Dicke model of 4 + 10 qubits with a direct dipole coupling

Qubits with Pauli matrices X, Y, Z form groups of N = 4 and 10, and Σₛ sums over group s. They couple to an untruncated mode through q = a + a† and yₛ = ΣₛXᵢ/√Nₛ. In units of a's quantum,
H = a†a + 0.125Σ₁Zᵢ + 0.75Σ₂Zᵢ + 0.6qy₁ + 0.4qy₂ + 0.1y₁y₂.
Enclose the ground energy E over all spin sectors, and ⟨q²⟩.

Bounds are rounded outwards (lower ones down, upper ones up), and product states' energies are rounded up. Gaps come from the printed numbers.

With |A|² = A†A, a†a = |a − a†|²/4 + q²/4 − 1/2, so the commuting coordinates x = (q, y₁, y₂) have the potential xᵀKx/4, with K = [1, 1.2, 0.8; 1.2, 0, 0.2; 0.8, 0.2, 0]. The qubits' splittings are Δ = 0.25, 1.5. If each group were an oscillator (Holstein–Primakoff), the squared frequencies would be the eigenvalues of diag(1, 0.25, 1.5)(K + diag(0, 0.25, 1.5)), so z³ − 3.3125z² + 1.118125z + 0.600375 = 0 and z ≈ −0.282, 0.749, 2.85. A negative root means that ⟨X⟩ = 0 is unstable at large N, so there is no estimate. A product state with ⟨X⟩ = 0.992, 0.456, and each mode in its best Gaussian state, gives E ≤ −9.5748. Ritz's method on 1705 permutation-symmetric states about ⟨X⟩ = 0 gives E ≤ −9.6300, a gain of C ≈ 0.0552.

From below, subtract |A|²/4 for one operator A on each mode and each qubit, as if the ground state were a Gaussian in x.
For a: A = (a − a†) + 0.926q + 1.381y₁ + 0.362y₂. Its commutator leaves (0.926 − 1)/2 = −0.037.
For a qubit of group 1: A = −icY + 1.409(X − y₁/√4) + (0.067q + 0.138y₁ − 0.011y₂)/√4. Its own X has the weight 1.409 + (0.138 − 1.409)/4 = 1.09125, so c = 0.25/1.09125 ≈ 0.22910 makes the commutator supply 0.125Z. In the sum over the group, Σ(X − y/√N)² = N − y² and its cross terms cancel, so the group costs 4(c² + 1.409²)/4 ≤ 2.0378.
For a qubit of group 2: A = −icY + 1.305(X − y₂/√10) + (0.371q − 0.238y₁ + 1.253y₂)/√10. Its own X has the weight 1.305 + (1.253 − 1.305)/10 = 1.2998, so c = 1.5/1.2998 ≈ 1.15402, and the cost is 10(c² + 1.305²)/4 ≤ 7.587.
Let W's rows be the linear forms in x that end each A. What is left of K is
K + diag(0, 1.409², 1.305²) − WᵀW = [0.000394, 0.000246, 0.000662; 0.000246, 0.002432, −0.00019; 0.000662, −0.00019, 0.001851].
That is positive semidefinite, with the nonzero pivots 3.9e-4, 0.0023, 5.8e-4, so E ≥ −0.037 − 2.0378 − 7.587 = −9.6618.

With more digits, and with parts of W left out:
restriction | lower bound | gap/C | time
no x in the mode's A (adiabatic) | −10.075 | 8.1 | 10 ms
W diagonal | −10.664 | 19 | 10 ms
no q in the qubits' A | −9.741 | 2.0 | 10 ms
no y in the mode's A | −10.056 | 7.7 | 10 ms
no restriction | −9.6596 | 0.54 | 10 ms

Re-optimized squares give H + 0.05q² ≥ −9.1325 and H − 0.01q² ≥ −9.8019. Subtracting E ≤ −9.63 and dividing shows 9.95 ≤ ⟨q²⟩ ≤ 17.19 in the ground state, where a's vacuum has 1.

With one thing changed, and C taken afresh in each row:
change | product state's ⟨X⟩ | its energy | oscillator estimate | E | gap/C
mode–qubit couplings × 0.25 | 0, 0 | −8.000000 | −8.028451 | [−8.027431, −8.027349] | 0.0030
× 0.5 | 0.722, 0.014 | −8.0342 | unstable | [−8.1309, −8.1248] | 0.067
× 0.75 | 0.961, 0.178 | −8.478 | unstable | [−8.563, −8.532] | 0.57
× 1.5 | 0.999, 0.855 | −15.071 | unstable | [−15.146, −15.098] | 1.8
× 2 | 1, 0.953 | −24.814 | unstable | [−24.874, −24.830] | 2.8
each N × 4 | 0.992, 0.456 | −38.299 | unstable | [−38.379, −38.354] | 0.45
each N × 20 | 0.992, 0.456 | −191.497 | unstable | [−191.576, −191.551] | 0.46